The monomer–dimer gas on the stacked checkerboard lattice with two types of bond

The infinite stacked checkerboard lattice has sites A and B in each cell (r₁,r₂,r₃). With a bare letter meaning cell 0, the bonds of type 1 are the translates of A–A(0,0,1), A–B, A–B(1,0,0), A–B(0,−1,0), A–B(1,−1,0) and B–B(0,0,1); those of type 2 are the translates of A–A(1,0,0) and B–B(0,1,0). Dimers cover bonds, no two sharing a site, with activity 3z on type 1 and z on type 2, where z = 1/4. Bound the pressure p = lim (ln Z)/N per site.

Bounds are rounded outwards (lower ones down, upper ones up), and the gaps between them come from the printed numbers.

By Heilmann–Lieb the matching polynomial's roots are real, with squares x ≤ 4×19 = 76, as a path continues along bonds of total weight at most 19. So p is the mean of g(x) = ½ ln(1 + (1/4)x), whose derivatives alternate in sign. By Godsil, ⟨xᵏ⟩ counts closed walks of length 2k on the tree of self-avoiding paths, each outward step weighted by its activity over z.

From any site, the paths of 1, 2, … steps weigh 20, 344, 5816, 96356, 1589492, and the closed walks of 2, 4, … steps 20, 20² + 6×3×17 + 2×19 = 744, 20³ + 2×20×344 + 6×3×17² + 2×19² + 5816 = 33500, then 1658032 and 86842980.
With four rings of 3 bonds per cell, of total weight 36, the mean first departs from that on the tree of all non-reversing paths at k = 3: 33608 − 6×36/2 = 33500.

For k = 0, 1, …, the moments mₖ = ⟨xᵏ⟩ begin 1, 20, 744, 33500, 1658032, 86842980, 4723415052, 263916266088. The means of (76 − x)xᵏ begin 56, 776, 23044, 887968, 39167452, 1876651428.

A Gauss, Radau or Lobatto rule replaces the spectrum by a few weighted nodes with the same moments up to order K, fixing none, one or both ends of x's range as nodes. The others are the roots of a polynomial that is orthogonal under the weight which vanishes at those ends. The rule integrates a Hermite interpolant of g, whose remainder has one sign, so rules with a node at 0 give lower bounds and the others upper bounds.
K = 1: Lobatto gives (14/19) g(0) + (5/19) g(76), so p ≥ 0.394.
   Gauss gives g(20), so p ≤ 0.896.
K = 2: Radau gives (43/93) g(0) + (50/93) g(186/5), so p ≥ 0.626.
   Radau gives (392/435) g(97/7) + (43/435) g(76) ≈ 0.6741 + 0.1481, so p ≤ 0.823.
K = 3: Lobatto gives 0.3930 g(0) + 0.5643 g(5761/194) + 0.04265 g(76) ≈ 0 + 0.601 + 0.064, so p ≥ 0.665.
   Gauss, from the roots of 86x² − 4655x + 29116, gives 0.6780 g(7.217) + 0.3220 g(46.91) ≈ 0.350 + 0.410, so p ≤ 0.760.
K = 4: Radau, from the roots of 7279x² − 514790x + 6957863, gives 0.2986 g(0) + 0.4906 g(18.20) + 0.2108 g(52.52) ≈ 0 + 0.420 + 0.279, so p ≥ 0.699.
   Radau, from the roots of 43018x² − 1990254x + 9877327, gives 0.6093 g(5.654) + 0.37134 g(40.612) + 0.01940 g(76) ≈ 0.2684 + 0.4478 + 0.0291, so p ≤ 0.746.

Gaps are relative to the last row's midpoint, p ≈ 0.721.
K | p ≥ | p ≤ | gap/p
5 | 0.707 | 0.731 | 3.3%
6 | 0.714 | 0.728 | 1.9%
7 | 0.7168 | 0.7236 | 0.94%
8 | 0.7189 | 0.7227 | 0.53%
9 | 0.7194 | 0.7216 | 0.31%
These rules and 9 exact moments took 1 s. The Mayer series begins 5/2 − 93/8 + 8375/96 − 103627/128 ≈ −731.5, with growing terms. Over a range of z, K = 8 gives:
z | p ≥ | p ≤
1/16 | 0.341316 | 0.341369
1/8 | 0.51114 | 0.51176
1/4 | 0.7189 | 0.7227
1/2 | 0.956 | 0.971
1 | 1.215 | 1.251
5/2 | 1.575 | 1.660

The covered share of the sites is ρ = ⟨zx/(1 + zx)⟩. Its derivatives in x alternate too, and the rules without the top node are Padé approximants. These are the first few.
ρ ≤ 20z/(1 + 20z) ≤ 0.8334
ρ ≥ 100z/(5 + 186z) ≥ 0.4854
ρ ≤ (1720z + 29116z²)/(86 + 4655z + 29116z²) ≤ 0.7330
ρ ≥ (145580z + 4880224z²)/(7279 + 514790z + 6957863z²) ≥ 0.5980
K = 9 gives 0.649 ≤ ρ ≤ 0.660. The Bethe approximation, which ignores rings, gives p ≈ 0.7209, and that is not excluded by the bounds.